A rational local energy for a sum of exponentials

(a) A particle in three dimensions has H = −∇² + V with V = −8e^(−r) − e^(−3r) (ħ²/2m = 1). E₀ is its lowest energy. Bound E₀ by Barta's inequality, with a polynomial factor in the positive function, and by a trial state.
(b) As in (a), with V = −8e^(−r) − 6e^(−3r).
(c) As in (a), with V = −8e^(−r) − 16e^(−3r).

Bounds are rounded outwards (lower ones down, upper ones up). Gaps and percentages come from the rounded numbers as printed.

(a) The ground state has no node, so work among s states. On u = rψ, with u(0) = 0, H acts as −u″ + Vu. Put z = 1 − e^(−r) ∈ (0, 1), so that z′ = 1 − z and V = −9 + 11z − 3z² + z³.

If u > 0 and U = Hu/u, the energy of any gu is ∫u²(g′² + Ug²), so E₀ ≥ inf U.

Take u = φ = z e^(−r). Then
  u′/φ = 1/z − 2
  u″/φ = 4 − 3/z
  U = 3/z − 13 + 11z − 3z² + z³
  z(U + 7/3) = 3 − 32z/3 + 11z² − 3z³ + z⁴ = (z² − 3z/2 + 1/2)² + (275/36)(z − 3/5)² + z²/9 ≥ 0
so E₀ ≥ −7/3 > −2.334.

Take u = (1 + 3z/2)φ with φ = z e^(−r). Then
  u′/φ = 1/z + 1 − 9z/2
  u″/φ = 27z/2 − 11
  U = (2 − 16z + 27z²/2 − 7z³/2 + 3z⁴/2)/(1 + 3z/2)
  (2 + 3z)(U + 7/4) = 15/2 − 107z/4 + 27z² − 7z³ + 3z⁴ = (z − 1/2)²[3(z − 2/3)² + 55/12] + (49/3)(z − 17/28)² ≥ 0
so E₀ ≥ −7/4 = −1.75.

Upper bound, from the last function. Averaging over the normalized φ², ⟨zⁿ⁺¹⟩/⟨zⁿ⟩ = (n + 3)/(n + 5), so ⟨1/z²⟩ = 6, ⟨1/z⟩ = 2, ⟨z⟩ = 3/5, ⟨z²⟩ = 2/5, ⟨z³⟩ = 2/7, ⟨z⁴⟩ = 3/14 and ⟨z⁵⟩ = 1/6. Then
  norm = ⟨1 + 3z + 9z²/4⟩ = 1 + 9/5 + 9/10 = 37/10
  kinetic = ⟨1/z² + 2/z − 8 − 9z + 81z²/4⟩ = 6 + 4 − 8 − 27/5 + 81/10 = 47/10
  potential = ⟨−9 − 16z + 39z²/4 + 67z³/4 − 15z⁴/4 + 9z⁵/4⟩ = −9 − 48/5 + 39/10 + 67/14 − 45/56 + 3/8 = −362/35
and E₀ ≤ (47/10 − 362/35)/(37/10) = −395/259 < −1.525.

So −1.750 ≤ E₀ ≤ −1.525, a gap of 15% of the binding energy. Numerically (uncertified) E₀ ≈ −1.5348. On the same scale the lower bounds −2.334 and −1.750 miss it by 52% and 14%, and the upper by 0.64%.

(b) Put z = 1 − e^(−r) ∈ (0, 1), so that z′ = 1 − z and V = −14 + 26z − 18z² + 6z³.

Take u = φ = z e^(−r). Then
  u′/φ = 1/z − 2
  u″/φ = 4 − 3/z
  U = 3/z − 18 + 26z − 18z² + 6z³
  z(U + 14/5) = 3 − 76z/5 + 26z² − 18z³ + 6z⁴ = (z − 1/2)²[6(z − 1)² + 28/5] + (9/10)(z − 1/3)² ≥ 0
so E₀ ≥ −14/5 = −2.8.

Take u = (1 + 9z/5)φ with φ = z e^(−13r/10). Then
  u′/φ = 1/z + 13/10 − 297z/50
  u″/φ = 9801z/500 − 1487/100
  U = (87/100 − 9401z/500 + 144z²/5 − 132z³/5 + 54z⁴/5)/(1 + 9z/5)
  (5 + 9z)(U + 1047/500) = 741/50 − 18791z/250 + 144z² − 132z³ + 54z⁴ = (z − 1/2)²[54(z − 13/18)² + 1639/750] + (5537/250)(z − 4/7)² ≥ 0
so E₀ ≥ −1047/500 = −2.094.

Upper bound. The mean energy of any trial state is at least E₀. The state u = z e^(−ar) has ⟨zⁿ⁺¹⟩/⟨zⁿ⟩ = (n + 3)/(2a + n + 3), and kinetic energy a(a + 1). So ⟨H⟩ = a(a + 1) − 14 + 78/(2a + 3) − 108/((a + 2)(2a + 3)) + 180/((a + 2)(2a + 3)(2a + 5)), which has a minimum near a = 0.919, and a = 1 gives E₀ ≤ 2 − 14 + 78/5 − 36/5 + 12/7 = −66/35 < −1.8857.

A more flexible state does better. Take u = (1 + 2z)φ with φ = z e^(−13r/10), so that u′/φ = 1/z + 17/10 − 33z/5. Averaging over the normalized φ², ⟨zⁿ⁺¹⟩/⟨zⁿ⟩ = 5(n + 3)/(5n + 28), so ⟨1/z²⟩ = 207/25, ⟨1/z⟩ = 23/10, ⟨z⟩ = 15/28, ⟨z²⟩ = 25/77, ⟨z³⟩ = 625/2926, ⟨z⁴⟩ = 9375/62909 and ⟨z⁵⟩ = 15625/143792. Then
  norm = ⟨1 + 4z + 4z²⟩ = 1 + 15/7 + 100/77 = 342/77
  kinetic = ⟨1/z² + 17/(5z) − 1031/100 − 561z/25 + 1089z²/25⟩ = 207/25 + 391/50 − 1031/100 − 1683/140 + 99/7 = 2769/350
  potential = ⟨−14 − 30z + 30z² + 38z³ − 48z⁴ + 24z⁵⟩ = −14 − 225/14 + 750/77 + 625/77 − 450000/62909 + 46875/17974 = −150618/8987
and E₀ ≤ (2769/350 − 150618/8987)/(342/77) < −1.9921.

So −2.0940 ≤ E₀ ≤ −1.9921, a gap of 5.1% of the binding energy. Numerically (uncertified) E₀ ≈ −1.99308. On the same scale the lower bounds −2.8000 and −2.0940 miss it by 40% and 5.1%, and the upper bounds −1.8857 and −1.9921 by 5.4% and 0.049%.

(c) Put z = 1 − e^(−r) ∈ (0, 1), so that z′ = 1 − z and V = −24 + 56z − 48z² + 16z³.

Take u = φ = z e^(−3r/2). Then
  u′/φ = 1/z − 5/2
  u″/φ = 25/4 − 4/z
  U = 4/z − 121/4 + 56z − 48z² + 16z³
  z(U + 37/8) = 4 − 205z/8 + 56z² − 48z³ + 16z⁴ = (z − 3/8)²[16(z − 9/8)² + 9/2] + 2(z − 1/2)² + 5/256 ≥ 0
so E₀ ≥ −37/8 = −4.625.

Take u = (1 + 23z/10 − 3z²/5)φ with φ = z e^(−9r/5). Then
  u′/φ = 1/z + 9/5 − 527z/50 + 72z²/25
  u″/φ = −653/25 + 12173z/250 − 1728z²/125
  U = (53/25 − 11973z/250 + 13628z²/125 − 128z³ + 328z⁴/5 − 48z⁵/5)/(1 + 23z/10 − 3z²/5)
  (10 + 23z − 6z²)(U + 171/50) = 277/5 − 20013z/50 + 26743z²/25 − 1280z³ + 656z⁴ − 96z⁵ = (z − 5/12)²[(z − 3/4)²(304 − 96z) + 128(z − 205/192)² + 53/2400] + (152/405 − 263z/1800) ≥ 0
so E₀ ≥ −171/50 = −3.42.

Upper bound. The state u = z e^(−ar) has ⟨zⁿ⁺¹⟩/⟨zⁿ⟩ = (n + 3)/(2a + n + 3), and kinetic energy a(a + 1). So ⟨H⟩ = a(a + 1) − 24 + 168/(2a + 3) − 288/((a + 2)(2a + 3)) + 480/((a + 2)(2a + 3)(2a + 5)), which has a minimum near a = 1.29, and a = 4/3 gives E₀ ≤ 28/9 − 24 + 504/17 − 1296/85 + 1296/391 < −3.174.

So −3.420 ≤ E₀ ≤ −3.174, a gap of 7.5% of the binding energy. Numerically (uncertified) E₀ ≈ −3.3011. On the same scale the lower bounds −4.625 and −3.420 miss it by 40% and 3.6%, and the upper by 3.9%.